Quantum bond vibrations in a C₁₄H₁₂ skeleton with two six-membered rings

In a Su–Schrieffer–Heeger model without Coulomb terms, 14 π electrons in all, each of spin ½, move on 14 carbon atoms, bonded along 1–2–3–4–5–6–7–8–3, 6–9–10–11–12–13–14–9. The one-electron matrix h has −t on each of the 15 bonds, and each t is the coordinate of its own untruncated oscillator, with the potential (t − 1)²/κ and the quantum ω. In units of an unstrained bond's hopping, κ = 0.6 and ω = 0.1. Enclose the ground energy E, counted from the free oscillators' zero-point energy.

Bounds are rounded outwards (lower ones down, upper ones up), and both terms of a bond's energy are rounded so as to lower it. The tables' gaps come from the printed numbers.

At t = 1, det(x + h) = (x − 1)³(x + 1)³(x − 2)(x + 2)(x⁶ − 8x⁴ + 15x² − 4). The occupied Hückel levels are −2.307, −2.000, −1.536, −1.000, −1.000, −1.000, −0.565, which before rounding give −18.815. A Lewis structure that doubles 1–2, 3–8, 4–5, 6–7, 9–14, 10–11, 12–13, at t = 1.6, gives E ≤ −7·2.6 = −18.2.

At any geometry the electrons' energy is at least −tr|X|, with X = h − μ, and tr|X| ≤ tr(A + XA⁻¹X)/2 for every matrix A > 0. That is quadratic in the t's, so H lies above a set of softened harmonic oscillators. For μ = 0 and a diagonal A, each atom adds −A/2. A bond gains −ct², with c the mean of 1/A on its two atoms, and its ground energy is −c/(1 − κc) + (ω/2)(√(1 − κc) − 1).
A = 2.1, as in McClelland's bound, gives E ≥ −14·1.05 − 15(0.6667 + 0.0078) = −24.8175. Better, take A = 1.5 on the one atom with one bond, 2 on the ten atoms with two bonds and 2.4 on the three atoms with three bonds:
one bond of type 1–2: c = 7/12, 1 − κc = 13/20, energy −0.8975 − 0.0097
six bonds of type 2–2: c = 1/2, 1 − κc = 7/10, energy −0.7143 − 0.0082
seven bonds of type 2–3: c = 11/24, 1 − κc = 29/40, energy −0.6322 − 0.0075
one bond of type 3–3: c = 5/12, 1 − κc = 3/4, energy −0.5556 − 0.0067
So E ≥ −(1·1.5 + 10·2 + 3·2.4)/2 − 1·0.9072 − 6·0.7225 − 7·0.6397 − 1·0.5623 = −24.6324.

From above, relaxing the bonds to t = 1 + κp, with p the bond order, moves the levels to −3.12, −2.75, −2.09, −1.45, −1.41, −1.41, −0.87, at an elastic cost of 3.697. From the unrounded levels, that determinant gives E ≤ −22.495, and mixing in states with one phonon and one electron–hole pair gives E ≤ −22.534 (20 ms). The unrounded levels' HOMO–LUMO gap goes from 1.129 to 1.738. The tables give upper minus lower bound relative to the upper bound's gain over Hückel, here 3.719. The choice A = |X|, with μ at the Fermi level, makes the inequality exact at one geometry. At the relaxed one its diagonal is 1.46, 1.88, 2.12, 1.82, 1.83, 2.10, 1.83, 1.82, 2.12, 1.81, 1.87, 1.84, 1.87, 1.81. The first two rows are worked above, and each later bound is a separate certificate with a full matrix A.
A | E ≥ | gap
a number | −24.8175 | 61%
by number of bonds | −24.6324 | 56%
|X| with every t ≈ 1.38 | −22.751 | 5.8%
|X| at the relaxed geometry | −22.653 | 3.2%
optimized (6 ms) | −22.653 | 3.2%

At the relaxed geometry the comparison potential touches the true one and is convex, so for classical nuclei that geometry is the global minimum (to 10⁻⁶ in energy). The optimized A leaves frequencies of 0.72, 0.74, 0.75, 0.75, 0.76, 0.78, 0.78, 0.78, 0.80, 0.82, 0.82, 0.82, 0.84, 0.85, 0.86 times ω. Against the determinant it loses 0.158, 0.59% of that in the potential's minimum and 99.41% in zero-point energy, while the phonon admixture gains 0.039. Uncertified:
bonds | Hückel p | relaxed t | mean t in the lower bound
1–2 | 0.91 | 1.56 | 1.56
2–3 | 0.41 | 1.21 | 1.21
3–4, 3–8 | 0.60 | 1.37 | 1.37
4–5, 7–8 | 0.69 | 1.41 | 1.41
5–6, 6–7 | 0.61 | 1.37 | 1.37
6–9 | 0.38 | 1.20 | 1.20
9–10, 9–14 | 0.62 | 1.38 | 1.37
10–11, 13–14 | 0.68 | 1.41 | 1.40
11–12, 12–13 | 0.66 | 1.40 | 1.39

one change | range of relaxed t | E ≥, relaxed A | E ≥, optimized A | E ≤ | gap
ω = 0.03 | as above | −22.543 | −22.543 | −22.507 | 0.98%
ω = 0.3 | as above | −22.968 | −22.960 | −22.602 | 9.5%
ω = 0.5 | as above | −23.283 | −23.261 | −22.661 | 16%
ω = 1 | as above | −24.070 | −23.989 | −22.781 | 30%
κ = 0.1 | 1.04 to 1.09 | −19.458 | −19.458 | −19.434 | 3.9%
κ = 0.2 | 1.07 to 1.18 | −20.099 | −20.099 | −20.053 | 3.7%
κ = 0.3 | 1.11 to 1.28 | −20.739 | −20.739 | −20.673 | 3.6%
κ = 1.2 | 1.36 to 2.14 | −26.469 | −26.467 | −26.264 | 2.7%
κ = 1.5 | 1.42 to 2.44 | −28.375 | −28.372 | −28.134 | 2.6%